A ground-state bootstrap for the fully frustrated transverse-field Ising ladder

Each cell n ∈ ℤ has two spins ½, with Pauli matrices (Xₙ, Yₙ, Zₙ) and (X′ₙ, Y′ₙ, Z′ₙ), and

H = Σₙ [−XₙXₙ₊₁ + X′ₙX′ₙ₊₁ − 2 XₙX′ₙ − 0.5 (Zₙ + Z′ₙ)].

Without a trial state, bound ⟨Z′ₙZₙ₊₁⟩ and the energy per cell, e, in every translation-invariant ground state.

Bounds are rounded outwards (lower ones down, upper ones up). Widths and percentages come from the printed bounds.

A ground state is stationary and no local operator A can lower its energy, so ⟨[H, A]⟩ = 0 and ⟨A†[H, A]⟩ ≥ 0. For example,

[H, Xₙ] = 2i(−0.5Yₙ),
[H, Zₙ] = 2i(2YₙX′ₙ + Xₙ₋₁Yₙ + YₙXₙ₊₁),
[H, X′ₙ] = 2i(−0.5Y′ₙ),
[H, Z′ₙ] = 2i(2XₙY′ₙ − X′ₙ₋₁Y′ₙ − Y′ₙX′ₙ₊₁).

A semidefinite program over locally translation-invariant density matrices on five spins (ordered 1, 1′, 2, …) gives only ⟨Z′ₙZₙ₊₁⟩ ≥ −1. Each line adds one equation, or the real part of one inequality, rescaled and with its strings translated to the origin. It was picked for its gain and brevity, from up to 12 violated ones tried at that step. Its value at the previous optimum and the program's new bound follow.
- A = X′₁ + 2iY′₁ − 2X₁Z′₁: ⟨4Z₁ + 13Z′₁ + 34X₁X′₁ + 2Y₁Y′₁ + 16X′₁X₂ − 32X′₁X′₂ + 16X₁X′₂ − 4X′₁X₂Z′₂ − 4X₁Z′₁X′₂⟩ ≥ 36 (was 0.00), and now ⟨Z′ₙZₙ₊₁⟩ ≥ −0.415.
- A = X₁ + 2iY₁ − 2Z₁X′₁: ⟨13Z₁ + 4Z′₁ + 34X₁X′₁ + 2Y₁Y′₁ − 16X′₁X₂ + 32X₁X₂ − 16X₁X′₂ + 4Z₁X′₁X₂ + 4X₁Z₂X′₂⟩ ≥ 36 (was 22.22), and now ⟨Z′ₙZₙ₊₁⟩ ≥ −0.205.
- A = X₁Y′₁: ⟨4Z′₁ − X₁X′₁ + Y₁Y′₁ − 2X′₁X₂Z′₂ − 2X₁Z′₁X′₂⟩ = 0 (was 0.40), and now ⟨Z′ₙZₙ₊₁⟩ ≥ −0.194.
- A = X₁Y′₁Z₂: ⟨2Y′₁Y₂ − 4Z′₁Z₂ + X₁X′₁Z₂ − Y₁Y′₁Z₂ + 4X₁Y′₁Y₂X′₂ + 2X₁Z′₁Z₂X′₂ + 2X′₁X₂Z′₂Z₃ + 2X₁Y′₁Y₂X₃⟩ = 0 (was 0.71), and now ⟨Z′ₙZₙ₊₁⟩ ≥ −0.174.

Starting afresh from ⟨Z′ₙZₙ₊₁⟩ ≤ 1:
- A = 2Z₁ − X₁X′₁ − 2iY₁X′₁: ⟨13Z₁ + 5Z′₁ + 34X₁X′₁ − 2Y₁Y′₁ − 4Z₁Z′₁ − 16X′₁X₂ + 32X₁X₂ − 16X₁X′₂ + 4Z₁X′₁X₂ + 4X₁Z₂X′₂⟩ ≥ 36 (was 0.00), and now ⟨Z′ₙZₙ₊₁⟩ ≤ 0.696.
- A = X₁Y′₁Z₂: ⟨2Y′₁Y₂ − 4Z′₁Z₂ + X₁X′₁Z₂ − Y₁Y′₁Z₂ + 4X₁Y′₁Y₂X′₂ + 2X₁Z′₁Z₂X′₂ + 2X′₁X₂Z′₂Z₃ + 2X₁Y′₁Y₂X₃⟩ = 0 (was −2.85), and now ⟨Z′ₙZₙ₊₁⟩ ≤ 0.523.
- A = Y₁X′₁: ⟨4Z₁ − X₁X′₁ + Y₁Y′₁ + 2Z₁X′₁X₂ + 2X₁Z₂X′₂⟩ = 0 (was 1.60), and now ⟨Z′ₙZₙ₊₁⟩ ≤ 0.439.
- A = X₁Y′₁: ⟨4Z′₁ − X₁X′₁ + Y₁Y′₁ − 2X′₁X₂Z′₂ − 2X₁Z′₁X′₂⟩ = 0 (was 1.69), and now ⟨Z′ₙZₙ₊₁⟩ ≤ 0.393.

Starting afresh from e ≤ 2.501:
- A = X′₁X₂ + iY′₁X₂ − 2Y′₁Y₂: ⟨5Z₁ + 5Z′₁ + 18X₁X′₁ − 3Z′₁Z₂ + 8X₁X₂ − 10X′₁X′₂ − 8X₁X′₁Z₂ + 4X′₁Z₂X′₂ + 4X′₁X′₂Z₃⟩ ≥ 3 (was −30.09), and now e ≤ 0.870.
- A = X′₁ + 2iY′₁ − 2X₁Z′₁: ⟨4Z₁ + 13Z′₁ + 34X₁X′₁ + 2Y₁Y′₁ + 16X′₁X₂ − 32X′₁X′₂ + 16X₁X′₂ − 4X′₁X₂Z′₂ − 4X₁Z′₁X′₂⟩ ≥ 36 (was −41.86), and now e ≤ −0.362.
- A = Z₁ − iY₁X′₁: ⟨Z₁ + Z′₁ + 8X₁X′₁ − 4X′₁X₂ + 8X₁X₂ − 4X₁X′₂⟩ ≥ 8 (was −7.17), and now e ≤ −1.967.

The state may be averaged over complex conjugation and over the Pauli strings that commute with H, which settles many equations. With the remaining ones that fit the window (for single strings A within it), and the inequalities of all A on k adjacent spins, the bounds are as follows. Widths are those of e, relative to the estimate |e| ≈ 2.44612 from the trial state below.

spins | k | equations | ⟨Z′ₙZₙ₊₁⟩ | e | width / |e| | time
4 | 1 | 2 | −0.460 to 0.870 | −2.562 to −1.179 | 57% | 0.1 s
5 | 2 | 16 | −0.005 to 0.314 | −2.4957 to −2.222 | 11% | 0.6 s
6 | 3 | 80 | 0.077 to 0.258 | −2.474 to −2.283 | 7.8% | 13 s

A matrix-product state of bond dimension 32 has ⟨Z′ₙZₙ₊₁⟩ = 0.1895 and proves e ≤ −2.44612. On five spins:

conditions | ⟨Z′ₙZₙ₊₁⟩
equations only | −0.780 to 0.764
equations, k = 1 | −0.314 to 0.568
equations, k = 2 | −0.005 to 0.314
e ≤ −2.44612 only | −0.001 to 0.441
equations, k = 2, e ≤ −2.44612 | 0.089 to 0.283

The interval from commutators, of width 0.319, is 1.4 times narrower than the one from the trial energy, of width 0.442. On five spins positivity alone gives e ≥ −2.5002, and commutators raise that to −2.4957, closing about 8% of its gap to −2.44612. Without a trial state, the best bounds are 0.077 ≤ ⟨Z′ₙZₙ₊₁⟩ ≤ 0.258 and −2.474 ≤ e ≤ −2.283. They come from the first table's row for six spins. The programs' certificates are not printed.